Bound states of a waveguide junction with three leads

← A · · · ·
· B · · C D
E F G H I J
· K · · L ·
M N · · O →
↓ · · · · ·

A to O are unit squares. Each arrow continues its row or column to infinity. With hard walls, bound the eigenvalues λₙ of −∇² below the continuum.

Bounds are rounded outwards (lower ones down, upper ones up). Gaps and binding energies come from the printed numbers.

The leads are 1 wide, so the continuum's edge is π² = 9.869604. Hersch's method gives each shared border its own number p, and adds p∫ψ² over that border to the energy on one side and −p∫ψ² on the other, which changes nothing in total. Each piece then separates into intervals with these Robin coefficients at their ends (∞ at walls), and λ₁ is at least the lowest piece's level. The table gives each interval's two coefficients and its ground state, with rounded constants and coordinates measured within the piece, and adds up the exact levels, each rounded down.

piece | x ends: ground state | y ends: ground state | level ≥
A | (2.41, ∞): sin(2.37(1−x)) | (−1.47, ∞): sinh(1.24(1−y)) | 5.59 − 1.55 = 4.04
B | (∞, ∞): sin(πx) | (−2.4, 1.47): cosh(2.41(1−y) + 0.71) | 9.86 − 5.81 = 4.05
C | (∞, 0.22): sin(1.70x) | (−0.58, ∞): sin(1.08(1−y)) | 2.88 + 1.15 = 4.03
D | (−0.22, ∞): sin(1.42(1−x)) | (−0.21, ∞): sin(1.42(1−y)) | 2.00 + 2.02 = 4.02
E | (∞, −2.45): sinh(2.41x) | (∞, ∞): sin(πy) | −5.82 + 9.86 = 4.04
F | (2.45, −0.37): sin(0.824x + 0.32) | (2.4, 2.4): cos(1.84y − 0.92) | 0.67 + 3.36 = 4.03
G | (0.37, −2.38): cosh(2.41x + 0.15) | (∞, ∞): sin(πy) | −5.81 + 9.86 = 4.05
H | (2.38, −2.41): cosh(2.41x + 2.5) | (∞, ∞): sin(πy) | −5.81 + 9.86 = 4.05
I | (2.41, 0.57): sin(1.42x + 0.53) | (2.4, 0.58): sin(1.42y + 0.54) | 2.01 + 2.02 = 4.03
J | (−0.57, ∞): sin(1.09(1−x)) | (∞, 0.21): sin(1.69y) | 1.18 + 2.87 = 4.05
K | (∞, ∞): sin(πx) | (1.21, −2.4): cosh(2.41y + 0.55) | 9.86 − 5.83 = 4.03
L | (∞, ∞): sin(πx) | (1.47, −2.4): cosh(2.41y + 0.71) | 9.86 − 5.81 = 4.05
M | (∞, −1.47): sinh(1.24x) | (2.41, ∞): sin(2.37(1−y)) | −1.55 + 5.59 = 4.04
N | (1.47, ∞): sin(2.17(1−x)) | (∞, −1.21): sinh(0.811y) | 4.69 − 0.66 = 4.03
O | (∞, 2.41): sin(2.37x) | (∞, −1.47): sinh(1.24y) | 5.59 − 1.55 = 4.04

The leads at A, M and O, with p = −2.41, have π² − 2.41² ≥ 4.06. So λ₁ ≥ 4.02.

Cutting off a lead 1.5 widths down with a Robin wall of coefficient κ leaves a tail that costs at least its threshold minus κ². So λₙ is at least the smaller of that and the cut region's n-th level, which finite elements bound by Lehmann–Goerisch. The same functions, with tails that decay at the rate κ, give upper bounds. Binding is the edge minus the upper bound.

n | κ | lower | upper | binding/edge | gap/binding
1 | 2.353 | 4.32767 | 4.32771 | 56.2% | 0.00072%
2 | 1.828 | 6.52433 | 6.52451 | 33.9% | 0.0054%
3 | 1.149 | 8.54703 | 8.54745 | 13.4% | 0.032%
4 | 1.139 | 8.57042 | 8.57100 | 13.2% | 0.045%
5 | 0.7514 | 9.30458 | 9.30477 | 5.72% | 0.034%
6 | 0.66 | 9.43357 | 9.43379 | 4.42% | 0.050%

Neumann cuts at the arrows' tails leave level 7 at or above 11.31, so exactly six levels lie below the edge. The maps give the trial probabilities in percent (uncertified), with the sign of ψ, or ± where both signs matter.

n = 1, with under 1% in the leads:
 · <1  ·  ·  ·  ·
 · <1  ·  · 20 17
<1 <1 <1  2 39 20
 · <1  ·  ·  2  ·
<1 <1  ·  · <1  ·

n = 2, with under 1% in the leads:
  ·  <1   ·   ·   ·   ·
  ·  +8   ·   ·  <1  <1
 +7 +67  +8  <1  <1  <1
  ·  +9   ·   ·  <1   ·
 <1  +1   ·   ·  <1   ·

n = 3, with 5% in the leads:
  ·  <1   ·   ·   ·   ·
  ·  <1   ·   ·  −5 −15
 <1  <1  +1  +9 +26  −5
  ·  −1   ·   · +14   ·
 −6  −6   ·   ·  +7   ·

n = 4, with 12% in the leads:
  ·  <1   ·   ·   ·   ·
  ·  −1   ·   ·  −1  −3
 <1  −1  <1  +1  +5  −1
  ·  +7   ·   ·  +3   ·
+33 +31   ·   ·  +1   ·

n = 5, with 34% in the leads (rounding makes the sum 98%):
  · +47   ·   ·   ·   ·
  · +15   ·   ·  <1  <1
 <1  −1  <1  <1  <1  <1
  ·  −1   ·   ·  <1   ·
 <1  <1   ·   ·  <1   ·

n = 6, with 34% in the leads:
  ·  <1   ·   ·   ·   ·
  ·  <1   ·   ·  ±1  +4
 <1  <1  −1  −5  −7  +1
  ·  <1   ·   ·  +8   ·
 <1  <1   ·   · +39   ·